Ground-state phase diagram of the lattice gas on the two-layer bcc(110) film

The infinite two-layer bcc(110) film consists of the integer points (x, y, z) with z = 0 or 1 and x + y + z even, with metric R² = x² + 2y² + 2z². Each site has an occupation n = 0 or 1, and H = Σ V nᵢnⱼ + Σ W nᵢnⱼnₖ − Σ μ nᵢ, counting each pair once, with couplings labelled by symmetry class. W acts on every image of the triangle (0,0,0), (2,0,0), (1,1,0) (2 per site).

class | R² | example | pairs per site
1 | 3 | (0,0,0) to (1,1,0), Δz = 0 | 2
1′ | 3 | (0,0,0) to (1,0,1), Δz = ±1 | 1

Bound the ground-state energy per site, E₀, for all real V₁, V₁′, W and μ.

With spatial averages θ = ⟨n⟩, P = ⟨nᵢnⱼ⟩ and T = ⟨nᵢnⱼnₖ⟩, the energy per site is E = −μθ + 2V₁P₁ + V₁′P₁′ + 2WT. An inequality that holds in every state of a small cluster can be averaged over all the cluster's symmetry images. That makes it a linear constraint on these moments in any configuration, periodic or not. Below, a, b, c, … are the values on a cluster's sites, in order, and brackets give the classes of their pairs.

On the pair a (0,0,0), b (1,0,1) [in class 1′], L₁ = ⟨(1−a)(1−b)⟩ = 1 − 2θ + P₁′ ≥ 0.
On (0,0,0), (1,1,0) [in class 1], L₂ = ⟨(1−a)(1−b)⟩ = 1 − 2θ + P₁ ≥ 0.
On the triangle a (0,0,0), b (2,0,0), c (1,1,0) [ac, bc in class 1; abc in T], ⟨ac(1−b) + bc(1−a)⟩ = 2P₁ − 2T, so L₃ = P₁ − T ≥ 0.
On the sites of L₃, L₄ = ⟨c(1−a)(1−b)⟩ = θ − 2P₁ + T ≥ 0.
On the tetrahedron a (0,0,0), b (2,0,0), c (1,1,0), d (1,0,1) [ac, bc in class 1; ad, bd in 1′; abc in T], ⟨2ab(1−d) + a(1−b)(1−c) + b(1−a)(1−c) + 2d(1−a)(1−b)⟩ = 4θ − 2P₁ − 4P₁′ + 2T, so L₅ = 2θ − P₁ − 2P₁′ + T ≥ 0.
On a (0,0,0), b (2,0,0), c (1,1,0), d (3,1,0), e (−1,0,1), f (1,0,1), g (0,1,1), k (2,1,1), add these lines, whose means follow the arrows:
  −(a + c + f + k) → −4θ
  −(bc + bd + eg + fg) → −4P₁
  ae + af + bf + cg + ck + dk → 6P₁′
  abc + bcd + efg + fgk → 4T
Over 2⁸ states the least sum is −2, so L₆ = 1 − 2θ − 2P₁ + 3P₁′ + 2T ≥ 0.

These, with the obvious P₁′ ≥ 0 and T ≥ 0, enclose a polytope with 8 vertices. As E is linear, its least value at a vertex bounds E₀ from below.

vertex | k with Lₖ = 0 | θ | P₁ | P₁′ | T | E
I | 1, 2, 3, 4, 5 | 1 | 1 | 1 | 1 | 2V₁ + V₁′ + 2W − μ
II | 1, 3, 4, 6 | 1/2 | 1/2 | 0 | 1/2 | (2V₁ + 2W − μ)/2
III | 3, 4, 5 | 0 | 0 | 0 | 0 | 0
IV | 2, 3, 5 | 1/2 | 0 | 1/2 | 0 | (V₁′ − μ)/2
V | 1, 2, 3, 6 | 1/2 | 0 | 0 | 0 | −μ/2
VI | 2, 4, 5 | 2/3 | 1/3 | 1/2 | 0 | (4V₁ + 3V₁′ − 4μ)/6
VII | 1, 2, 4, 6 | 2/3 | 1/3 | 1/3 | 0 | (2V₁ + V₁′ − 2μ)/3
VIII | 4, 6 | 1/3 | 1/6 | 0 | 0 | (V₁ − μ)/3

Periodic structures realize these:
I: the full lattice.
II: particles only where z ≡ 0 mod 2 (2-site cell).
III: the empty lattice.
IV: particles only where y ≡ 0 mod 2 (4-site cell).
V: particles only where x ≡ 0 mod 2 (4-site cell).
VI: vacancies only where x + z ≡ 0 mod 3 (6-site cell).
VII: vacancies only where x ≡ 0 mod 3 (6-site cell).
VIII: particles only where 2x + z ≡ 1, 3 mod 6 (6-site cell).

As all 8 are realized, the bound is always exact. A realized vertex is a ground state wherever no adjacent vertex (in brackets) is lower, for example:
VI: 8V₁ + 3V₁′ + 12W ≥ 2μ (I), 4μ ≥ 4V₁ + 3V₁′ (III), μ ≥ 4V₁ (IV), V₁′ ≤ 0 (VII).
VII: 4V₁ + 2V₁′ + 6W ≥ μ (I), 2V₁ + 6W + μ ≥ 2V₁′ (II), μ ≥ 4V₁ + 2V₁′ (V), V₁′ ≥ 0 (VI), μ ≥ V₁ + V₁′ (VIII).
VIII: 4V₁ + 6W ≥ μ (II), μ ≥ V₁ (III), 2V₁ + μ ≤ 0 (V), V₁ + V₁′ ≥ μ (VII).

The last table starts from the box in which each moment has its own range, and admits the Lₖ by cluster size. It counts the region's vertices and those that a structure realizes. The searches whose results were kept took 0.2 s, with candidate clusters and inequalities already listed.

inequalities | vertices | realized | relative volume
none | 16 | 2 | 115
up to 2 sites | 16 | 3 | 76.8
up to 3 sites | 9 | 5 | 2.63
up to 4 sites | 8 | 7 | 1.03
up to 8 sites | 8 | 8 | 1.00